Bosons with frustrated hopping on the chain of linked triangles at filling 1

Each site of the infinite chain of linked triangles (each triangle has a base AA and a tip B, and a link joins each base to the next) holds any number of bosons, n = b†b. An A site (2/3 of all) has 1 tip bond, 1 base bond and 1 link bond, and a B site has 2 tip bonds.
H = Σ_tip K_ij + ¼ Σ_base K_ij + ½ Σ_link K_ij + Σ u_i, with K_ij = b_i†b_j + h.c. and u = 8n(n − 1).
Bound e, the lowest energy per site at mean density ⟨n⟩ = 1.

Bounds and percentage ranges are rounded outwards (lower ends down, upper ends up). Gaps and other percentages come from the printed numbers.

Anderson's bound writes H as a sum of overlapping cluster Hamiltonians h, each at least its lowest level. A chemical potential handles the density: replacing u by v = u − 1.1n shifts e by −1.1. Each h conserves N = Σ n, so small N can be diagonalized (levels at or near the minimum are rounded down, to certified floors). For the tail of large N, h is bounded by a sum of one-site floors, since ±K_ij ≤ n_i + n_j.
A tip bond, from A to B, has h = K₁₂ + (4/7)v₁ + ½v₂. On |0, 2⟩, |1, 1⟩, |2, 0⟩ it is [6.9, √2, 0; √2, −33/28, √2; 0, √2, 276/35]. For N = 0…2 the lowest levels are 0, −1.59006, −1.623538. For whole n the floor is (32/7)n² − 6.2n ≥ 8n − 354/35 on A and 4n² − 5.55n ≥ 8n − 11.1 on B, so h ≥ 8N − 297/14, which is at least 2.785714 from N = 3 on.
A base bond has h = ¼K₁₂ + (1/7)(v₁ + v₂). On |0, 2⟩, |1, 1⟩, |2, 0⟩ it is [69/35, ¼√2, 0; ¼√2, −11/35, ¼√2; 0, ¼√2, 69/35]. For N = 0…2 the lowest levels are 0, −0.40714, −0.418875. For whole n the floor is (8/7)n² − 1.55n ≥ 2n − 177/70 on each end, so h ≥ 2N − 177/35, which is at least 0.942857 from N = 3 on.
A link bond has 2 times the h of a base bond.
So e ≥ 1.1 + 2/3 × (−1.623538) + 1/3 × (−0.418875) + 1/3 × (−0.83775) ≥ −0.40124.

Trial states bound e from above. The best Gutzwiller product of one-site states that was found has n = 1. On-site energy 0 and hopping 0 give e ≤ 0.00000. Products of clusters of 2 sites, holding 1/2 of the tip bonds and 1/2 of the link bonds, give −0.09244. Matrix-product states of bond dimension 2, 4, 8 and 12 give −0.09314, −0.18041, −0.18041 and −0.18042.

In the table, a cluster's bonds first have equal weights within a class, each with its share of its ends. Then each u, n and bond gets its own weight. The chemical potential is optimized for every entry. Sectors up to the listed N (lower for a row's smaller clusters) are certified one by one. A star is all the bonds at one site. A double star is a bond and every bond that touches it. A star's rim is the bonds among its tips. 'With all neighbours' adds every adjacent site, and all bonds among them. An asterisk means that the tail's floor is reached, so a higher N could do better. Gaps from the reweighted bounds to −0.18042 are relative to T = 0.348, the size of the hopping energy in the matrix-product state.
clusters | sites | N ≤ | states in the largest sector | e ≥ (equal) | e ≥ (reweighted) | gap | seconds
bonds | 2, 2, 2 | 24 | 25 | −0.40119 | −0.40013 | 63% | 0.7
pairs of adjacent bonds of one class + base bonds + link bonds | 3, 2, 2 | 6 | 28 | −0.31512 | −0.31160 | 38% | 0.1
triangles + link bonds | 3, 2 | 6 | 28 | −0.25410 | −0.24574 | 19% | 0.1
stars | 4, 3 | 12 | 455 | −0.25554 | −0.22022* | 11% | 4
stars with their rims | 4, 3 | 16 | 969 | −0.21757 | −0.18221* | 0.51% | 7
triangles with all neighbours | 5 | 14 | 3060 | −0.19182 | −0.18189* | 0.42% | 19
double stars | 4, 5, 6 | 11 | 4368 | −0.22325 | −0.18425* | 1.1% | 49
bonds with all neighbours | 4, 5, 6 | 11 | 4368 | −0.19827 | −0.18428* | 1.1% | 80

For the triangles with all neighbours, leaving the weights of n or of u unoptimized gives −0.18676 or −0.19179. With all weights free, also making equivalent sites agree on every P(n) up to n = 4 gives −0.18092. Thus −0.18092 ≤ e ≤ −0.18042, and the Gutzwiller bound is too high by 51% to 52% of T.

With the hopping scaled by s, using reweighted triangles with all neighbours:
s | e ≥ | Gutzwiller e ≤ | its largest |⟨b⟩|
1/4 | −0.01189 | 0.00000 | 0
1/2 | −0.04686 (limited by the tail) | 0.00000 | 0
3/4 | −0.10387 (limited by the tail) | 0.00000 | 0
5/4 | −0.27993 (limited by the tail) | 0.00000 | 0
3/2 | −0.39711 (limited by the tail) | 0.00000 | 0
2 | −0.68601 (limited by the tail) | −0.02990 | 0.47
As e is concave in s, the true hopping energy at s = 1 is at least (−0.27993 + 0.18042)/0.25 = −0.39804 and at most (−0.18042 + 0.10387)/0.25 = −0.3062.